Lehmann's bounds on three ¹Σ⁺ levels of Li₂H⁵⁺ (line with spacings R and 3R/2, R = 1 bohr)

Two electrons move in the continuum around fixed nuclei: Li(1), H and Li(2) lie on a line in that order, with spacings R and 3R/2, where R = 1. In atomic units Ĥ = h₁ + h₂ + 1/r₁₂, with h = −∇²/2 − 3/r_Li(1) − 1/r_H − 3/r_Li(2). Energies omit the nuclear repulsion, 3/1 + 3/1.5 + 9/2.5 = 8.6. The point group is C∞v, of whose rotations about the z axis only multiples of 45° are used to sort the states. In the sector ¹Σ⁺ (totally symmetric), the levels are E₀ ≤ E₁ ≤ …, with each multiplet counted once. Enclose the lowest few together.

Energy bounds are rounded outwards (lower ones and ρ down, upper ones up), and certified gaps are rounded up. Heights above E₀ and their percentages come from the printed bounds.

The states of h below −1.61 are counted by the eigenvalues above 1 of its Birman–Schwinger kernel. Expanding that in 1518 Sturmians, with a bound on the rest, shows that eigenvalue number 18 is at most 0.954, so there are only 17: 7×σ + 4×π + δ. Gaussian orbitals |i⟩ approximate those, and 5×σ + 3×π + δ more allow for correlation. Bounds on their residuals prove h ≥ Σ eᵢ|i⟩⟨i| − 1.61(1 − P), where P projects on all 30. These are the main ones used below, with their radius about the centre of charge, their mean inverse distance from each kind of centre (which shows where they sit) and their e:

orbital | √⟨r²⟩ | ⟨1/r_Li(1)⟩ | ⟨1/r_H⟩ | ⟨1/r_Li(2)⟩ | e
1σ | 1.26 | 2.87 | 1.11 | 0.46 | −6.770
2σ | 1.36 | 0.47 | 0.70 | 2.92 | −6.391
3σ | 1.07 | 1.03 | 1.55 | 0.83 | −4.056
4σ | 2.2 | 0.72 | 0.65 | 0.45 | −2.625
5σ | 2.5 | 0.45 | 0.48 | 0.75 | −2.405

Without repulsion a configuration has its bare energy, the sum of its e. A state with an electron outside P is only known to lie above −6.770 − 1.61 = −8.380, a ceiling on every bound from these orbitals. Bazley's projection restores part of the repulsion: by Cauchy–Schwarz, 1/r₁₂ is at least the operator that is (Q r₁₂ Q)⁻¹ on a set Q of configurations and 0 elsewhere, so that replacement lowers every level.

Alone in Q, a configuration is lifted by 1/⟨r₁₂⟩, which is less than its true ⟨1/r₁₂⟩, while the others stay at their bare energies. The lowest few are:

sector | configuration | bare | ⟨r₁₂⟩ | bare + 1/⟨r₁₂⟩ | ⟨1/r₁₂⟩
¹Σ⁺ | (1σ)² | −6.770 − 6.770 = −13.540 | 0.8040 | −12.30 | 1.78
¹Σ⁺ | 1σ 2σ | −6.770 − 6.391 = −13.161 | 2.308 | −12.73 | 0.540
¹Σ⁺ | (2σ)² | −6.391 − 6.391 = −12.782 | 0.8156 | −11.56 | 1.80
¹Σ⁺ | 1σ 3σ | −6.770 − 4.056 = −10.826 | 1.360 | −10.09 | 1.06
¹Σ⁺ | 2σ 3σ | −6.391 − 4.056 = −10.447 | 1.614 | −9.83 | 0.840
¹Σ⁺ | 1σ 4σ | −6.770 − 2.625 = −9.395 | 1.961 | −8.89 | 0.713
¹Σ⁺ | 1σ 5σ | −6.770 − 2.405 = −9.175 | 2.928 | −8.83 | 0.457

That projection supplies a ρ ≤ Eₙ. Take the lowest n Ritz functions ψ of K correlated Gaussians, with upper bounds λ and residuals r = (Ĥ − λ)ψ. If their matrix of (Ĥ − x)(Ĥ − ρ) has k negative eigenvalues, then at least k levels lie between x and ρ, so Eₙ₋ₖ > x. That is Lehmann's bound. Even with half its kinetic energy, h is certified to stay above −13.1. So with T the electrons' kinetic energy and any s > 0, Ĥ + c ≥ (T + s)/2 for c = 26.2 + s/2. Dividing the product by Ĥ + c gives a weighted bound, in which (ρ + c)μ takes the place of ‖r‖² when x is near λ, for a certified μ ≥ 2⟨r|(T + s)⁻¹|r⟩. For comparison, "one by one" estimates the gap from applying that to single functions from the top down, each taking as its ρ the better of the result for the level above and Bazley's bound on it.

¹Σ⁺ has 12·13/2 (σ⊗σ) + 7·8/2 (π⊗π) + 2·3/2 (δ⊗δ) = 109 configurations. With Q made from the lowest orbitals:

orbitals | size of Q | E₀ ≥ | E₁ ≥ | E₂ ≥ | E₃ ≥
1 | 1 | −13.161 | −12.782 | −12.297 | −10.826
2 | 3 | −12.762 | −12.175 | −11.455 | −10.826
3 | 6 | −12.755 | −12.139 | −11.427 | −10.027
5 | 7 | −12.755 | −12.137 | −11.426 | −10.024
8 | 13 | −12.752 | −12.118 | −11.417 | −10.020
12 | 25 | −12.751 | −12.098 | −11.389 | −9.978
17 | 39 | −12.750 | −12.092 | −11.381 | −9.970
23 | 63 | −12.747 | −12.064 | −11.356 | −9.955
30 | 109 | −12.746 | −11.969 | −11.255 | −9.899

Take n = 3, ρ = −9.899, s = 5 and c = 28.7. In brackets is each Ritz value's gap to its weighted lower bound, with both rounded outwards:

K | λ₀ | λ₁ | λ₂ | seconds
12 | −12.623 (1.333) | −11.742 (1.895) | −11.004 (2.442) | 0.2
24 | −12.708 (0.420) | −11.821 (0.400) | −11.093 (0.891) | 0.4
48 | −12.7374 (0.0605) | −11.836 (0.089) | −11.119 (0.135) | 0.9
96 | −12.7408 (0.0069) | −11.839 (0.011) | −11.123 (0.017) | 2.9
192 | −12.74119 (0.00052) | −11.8400 (0.0012) | −11.1235 (0.0014) | 12
384 | −12.741220 (0.000048) | −11.840102 (0.000100) | −11.12356 (0.00019) | 53

At K = 384, the certified gaps compare with the estimates from the matrix's diagonal alone:

level | ‖r‖²/(ρ − λ) | unweighted gap | μ(ρ + c)/(ρ − λ) | weighted gap | one by one
E₀ | 0.549/2.842220 ≈ 0.19 | 0.20 | 7.00×10⁻⁶·18.801/2.842220 ≈ 4.6×10⁻⁵ | 0.000048 | 0.00013
E₁ | 0.506/1.941102 ≈ 0.26 | 0.27 | 1.02×10⁻⁵·18.801/1.941102 ≈ 9.9×10⁻⁵ | 0.000100 | 0.00025
E₂ | 0.459/1.22456 ≈ 0.37 | 0.38 | 1.21×10⁻⁵·18.801/1.22456 ≈ 0.00019 | 0.00019 | 0.00019

level | leading configurations (uncertified) | best enclosure | height above E₀
E₀ | 1σ 2σ 90%, (1σ)² 7% | [−12.741268, −12.741220] | —
E₁ | (1σ)² 88%, 1σ 2σ 7% | [−11.840202, −11.840102] | [0.901018, 0.901166] (±0.0082%)
E₂ | (2σ)² 92% | [−11.12375, −11.12356] | [1.617470, 1.617708] (±0.0074%)